Anisotropic four-photon Rabi model with a Kerr term: which of two sectors lies lower

A doublet (σz = ±1, σ₊ = σ₋† = |↑⟩⟨↓|) couples to an untruncated oscillator a. In units of a's quantum,
H = a†a + 0.25σz + 0.2a†²a² + 0.05(a⁴σ₊ + a†⁴σ₋) + 0.01(a†⁴σ₊ + a⁴σ₋).
E₁ is the lowest energy among the states that H connects to |0,↓⟩ (no quanta), and E₂ the same for |0,↑⟩. Enclose E₂ − E₁.

Bounds are rounded outwards (lower ones down, upper ones up), and pivots are rounded down. Gaps come from the printed numbers.

First sector. a⁴σ₊ annihilates |0,↓⟩, and a†⁴σ₊ and a†⁴σ₋ alternately generate |0,↓⟩, |4,↑⟩, |8,↓⟩, |12,↑⟩, |16,↓⟩, …. In this chain d(n) = ⟨n|H|n⟩ and β(n) = ⟨n−1|H|n⟩², counting sites from 0.
|8j,↓⟩: d(2j) = 8j − 0.25 + 0.2(8j)(8j−1) = 12.8j² + 6.4j − 0.25, β(2j) = 0.0025(8j)(8j−1)(8j−2)(8j−3).
|8j+4,↑⟩: d(2j+1) = (8j+4) + 0.25 + 0.2(8j+4)(8j+3) = 12.8j² + 19.2j + 6.65, β(2j+1) = 0.0001(8j+4)(8j+3)(8j+2)(8j+1).
Thus d = −0.25, 6.65, 18.95, 38.65, 63.75, 96.25, 134.15, 179.45, … and β = 0, 0.0024, 4.2, 1.188, 109.2, 11.628, 637.56, 49.14, ….

Second sector. a⁴σ₋ annihilates |0,↑⟩, and a†⁴σ₋ and a†⁴σ₊ alternately generate |0,↑⟩, |4,↓⟩, |8,↑⟩, |12,↓⟩, |16,↑⟩, ….
|8j,↑⟩: d(2j) = 8j + 0.25 + 0.2(8j)(8j−1) = 12.8j² + 6.4j + 0.25, β(2j) = 0.0001(8j)(8j−1)(8j−2)(8j−3).
|8j+4,↓⟩: d(2j+1) = (8j+4) − 0.25 + 0.2(8j+4)(8j+3) = 12.8j² + 19.2j + 6.15, β(2j+1) = 0.0025(8j+4)(8j+3)(8j+2)(8j+1).
Thus d = 0.25, 6.15, 19.45, 38.15, 64.25, 95.75, 134.65, 178.95, … and β = 0, 0.06, 0.168, 29.7, 4.368, 290.7, 25.5024, 1228.5, ….

In the first sector, ψ = (100, −1) has Σψ² = 10001 and Σdψ² = −2500 + 6.65 = −2493.35, and the links subtract 2(100√0.0024) ≥ 9, so ⟨H⟩ ≤ (−2493.35 − 9)/10001 ≤ −0.25. For any weight q > 0, a link can lower the energy by at most qψ(n)² + (β/q)ψ(n−1)², by a completed square. So H ≥ diag R, with R(n) = d(n) − q(n) − β(n+1)/q(n+1) and q(0) = 0. In the second sector, q(2j) = 0.125(8j)(8j−1) and q(2j+1) = 0.125(8j+4)(8j+3) give
R(2j) = 12.8j² + 6.4j + 0.25 − 0.125(8j)(8j−1) − 0.02(8j+2)(8j+1) = 3.52j² + 6.92j + 0.21,
R(2j+1) = 12.8j² + 19.2j + 6.15 − 0.125(8j+4)(8j+3) − 0.0008(8j+6)(8j+5) = 4.7488j² + 12.1296j + 4.626.
Beyond site 3, R(n) ≥ R(4) = 28.13 ≥ x = 0.238, so there the pivots of H − x, eliminated inwards by p(n) = d(n) − x − β(n+1)/p(n+1), are at least q(n). From q(4) = 30, rounding down:
p(3): 37.912 − 4.368/30 → 37.766
p(2): 19.212 − 29.7/37.766 → 18.425
p(1): 5.912 − 0.168/18.425 → 5.902
p(0): 0.012 − 0.06/5.902 → 0.001
All are positive, so E₂ ≥ 0.238 > −0.25 ≥ E₁.

Conversely, for E₂, ψ = (20, −1) has Σψ² = 401 and Σdψ² = 100 + 6.15 = 106.15, and the links subtract 2(20√0.06) ≥ 9.79, so ⟨H⟩ ≤ (106.15 − 9.79)/401 ≤ 0.241. For E₁, q(2j) = 0.125(8j)(8j−1) and q(2j+1) = 0.125(8j+4)(8j+3) give
R(2j) = 12.8j² + 6.4j − 0.25 − 0.125(8j)(8j−1) − 0.0008(8j+2)(8j+1) = 4.7488j² + 7.3808j − 0.2516,
R(2j+1) = 12.8j² + 19.2j + 6.65 − 0.125(8j+4)(8j+3) − 0.02(8j+6)(8j+5) = 3.52j² + 10.44j + 4.55.
Beyond site 3, R(n) ≥ R(4) = 33.5052 ≥ x = −0.252, and from q(4) = 30:
p(3): 38.902 − 109.2/30 → 35.262
p(2): 19.202 − 1.188/35.262 → 19.168
p(1): 6.902 − 4.2/19.168 → 6.682
p(0): 0.002 − 0.0024/6.682 → 0.001
Hence 0.488 ≤ E₂ − E₁ ≤ 0.241 + 0.252 = 0.493.

With more digits, and the two gaps' sum relative to the splitting of about 0.490:
last site kept | E₁ | E₂ | both gaps/splitting | decided | time
1 | [−0.250381, −0.250347] | [0.239806, 0.239848] | 1.6e-4 | yes | 10 ms
2 | [−0.250359239, −0.250359194] | [0.2398314, 0.2398330] | 3.4e-6 | yes | 10 ms
3 | [−0.2503592154, −0.2503592134] | [0.2398323162, 0.2398323189] | 9.6e-9 | yes | 10 ms
So 0.4901915296 ≤ E₂ − E₁ ≤ 0.4901915343 from the last row, against 0.5 without the coupling. The last row's upper states have ⟨a†a⟩ ≈ 2.20e-4 and ⟨σz⟩ ≈ −1.000, against ⟨a†a⟩ ≈ 0.00689 and ⟨σz⟩ ≈ 0.997 (uncertified).

With the couplings scaled by λ:
λ | E₂ − E₁
0.25 | [0.499, 0.500]
0.5 | [0.497, 0.498]
0.75 | [0.494, 0.495]
1 | [0.490, 0.491]
1.25 | [0.484, 0.485]
1.5 | [0.477, 0.478]
2 | [0.460, 0.461]